Two-sided bounds on the ionization energies of thionyl fluoride

Thionyl fluoride, F₂OS, has the SMILES FS(F)=O, whose order numbers its heavy atoms. The conformer taken has these (x, y, z) in Å and their images under x → −x: F1 (1.16, −0.21, 0.74), S2 (0, 0.51, −0.10), O4 (0, −0.10, −1.39). Ĥ is the Coulomb Hamiltonian of 24 electrons (18 more are frozen) in 14 orbitals: 3a″² 8a′² 9a′² 4a″² 10a′² 11a′² 5a″² 12a′² 6a″² 13a′² 7a″² 14a′² of Hartree–Fock (RHF) in cc-pVDZ, and the lowest 2 of the 3 virtual combinations closest to the STO-3G space. Its rounded integrals define a finite-basis problem, not the continuum one. Energies are in eV, with totals counted from E(RHF) = −671.196 Eh. The Fock levels are 3a″ −44.80, 8a′ −39.68 (67% on O4), 9a′ −26.73 (40% on S2), 4a″ −21.98, 10a′ −21.38, 11a′ −20.71, 5a″ −19.30, 12a′ −19.00 (37% on O4), 6a″ −18.28, 13a′ −16.38 (51% on O4), 7a″ −14.99 (77% on O4), 14a′ −13.44 (50% on O4), 8a″ 5.76 (64% on S2) and 15a′ 7.37 (61% on S2). Percentages are uncertified weights of orbitals on atoms and, below, of vectors in excitations i → a of the RHF determinant (only the largest are listed).

ψ is the lowest of 1617 ¹A′ states (in Cs). Bound the vertical ionization energies I₁ ≤ I₂ ≤ …, counted within each symmetry, to ²A′ and ²A″ states of F₂OS⁺ in the same orbitals, with trial spaces of up to n + 1 holes and n particles (1h, 2h1p, …) and sharp floors under higher levels. Bounds are rounded outwards. Widths are taken from the printed bounds; other table entries, intermediate steps and diagnostics use unrounded values.

As exceptions, the intervals for I + ε and comparisons between bounds come from the printed numbers. In the tables, the Ritz value θ₁ is an upper bound, and so is rounded up.

A converged Temple bound fixes ψ's energy at −1.3667. Counted from there, Ritz values θ_j are upper bounds on I_j. Let W be the Gram matrix of their residuals, with W₁₁ = σ₁². Let β_m be level m + 1, rounded down after an untimed diagonalization and proved by a Cholesky factorization, so that I_(m+1) ≥ β_m. If θ_m < β_m, the eigenvalues of the m×m matrix θ_j δ_jk − W_jk/√((β_m − θ_j)(β_m − θ_k)) are lower bounds on I₁ to I_m (Lehmann; Temple for m = 1).

²A′ has 9576 states, beginning with 91% 14a′ hole, 87% 13a′ hole, 77% 12a′ hole and 74% 11a′ hole, and β₁ = 14.67, β₂ = 16.70 and β₃ = 18.07. The bare 14a′ hole has θ = 13.442 + 1.367, and 42% of its variance is from 2h1p terms; its largest part is 5.4% 7a″² 14a′ → 8a″². At 3h2p, θ₁ = 12.346, θ₂ = 14.798, W₁₁ = 5.430, W₂₂ = 7.213 and |W₁₂| = 0.5710. Temple gives I₁ ≥ 12.346 − 5.430/(14.67 − 12.346) ≈ 10.00. For m = 2 the diagonal is 12.346 − 5.430/4.354 = 11.10 and 14.798 − 7.213/1.902 = 11.01, and the coupling 0.5710/√(4.354×1.902) = 0.198, so I₁ ≥ 10.84 and I₂ ≥ 11.25.
space | size | ms | θ₁ | σ₁ | I₁ ≥ (m = 1) | I₁ ≥ (m = 2) | I₁ ≥ (m = 3) | I₂ without β₁ | I₃ without β₂
1h | 7 | 190 | 14.81 | 9.14 | – | – | – | ≤ 17.75 | ≤ 20.37
2h1p | 151 | 180 | 13.54 | 7.27 | −32.93 | −61.43 | – | [−3.11, 16.02] | ≤ 18.10
3h2p | 1410 | 420 | 12.35 | 2.33 | 10.00 | 10.84 | 8.99 | [11.39, 14.80] | [12.61, 16.88]
4h3p | 5271 | 12000 | 12.28 | 0.955 | 11.89 | 12.06 | 12.11 | [14.39, 14.70] | [16.01, 16.72]
At 4h3p, m = 3 is 2.3 times as tight as Temple.

²A″ has 9534 states, beginning with 90% 7a″ hole, 83% 6a″ hole, 81% 5a″ hole and 68% 4a″ hole, and β₁ = 15.75, β₂ = 16.49 and β₃ = 19.42. The bare 7a″ hole has θ = 14.992 + 1.367, and 44% of its variance is from 2h1p terms; its largest part is 10% 7a″² → 8a″. At 3h2p, Temple gives I₁ ≥ 13.782 − 2.304²/(15.75 − 13.782) ≈ 11.08.
space | size | ms | θ₁ | σ₁ | I₁ ≥ (m = 1) | I₁ ≥ (m = 2) | I₁ ≥ (m = 3) | I₂ without β₁ | I₃ without β₂
1h | 5 | 300 | 16.36 | 9.17 | – | – | – | ≤ 19.66 | ≤ 20.67
2h1p | 149 | 240 | 14.90 | 7.04 | −43.24 | – | −17.85 | [−5.50, 17.11] | [3.93, 17.92]
3h2p | 1398 | 490 | 13.79 | 2.30 | 11.08 | −0.43 | 12.69 | [13.01, 15.92] | [13.31, 16.69]
4h3p | 5259 | 13000 | 13.71 | 0.958 | 13.25 | 13.37 | 13.54 | [15.52, 15.77] | [16.18, 16.52]
At 4h3p, m = 3 is 2.7 times as tight as Temple. At 3h2p, m = 2 is 5.2 times looser than Temple.

The best bounds, including those from β, compare with Koopmans' theorem (ε is the Fock level, as rounded) as follows, for the distinct tabulated levels enclosed to within 2 eV:
state | largest part | I | width/I | Koopmans' −ε | I + ε
1 ²A′ | 91% 14a′ hole | [12.11, 12.28] | 1.4% | 13.44 | [−1.33, −1.16]
1 ²A″ | 90% 7a″ hole | [13.54, 13.71] | 1.2% | 14.99 | [−1.45, −1.28]
2 ²A′ | 87% 13a′ hole | [14.67, 14.70] | 0.20% | 16.38 | [−1.71, −1.68]
2 ²A″ | 83% 6a″ hole | [15.75, 15.77] | 0.13% | 18.28 | [−2.53, −2.51]
3 ²A″ | 81% 5a″ hole | [16.49, 16.52] | 0.18% | 19.30 | [−2.81, −2.78]
3 ²A′ | 77% 12a′ hole | [16.70, 16.72] | 0.12% | 19.00 | [−2.30, −2.28]

So 3 ²A″ lies at least 0.18 eV below 3 ²A′, against Koopmans' order.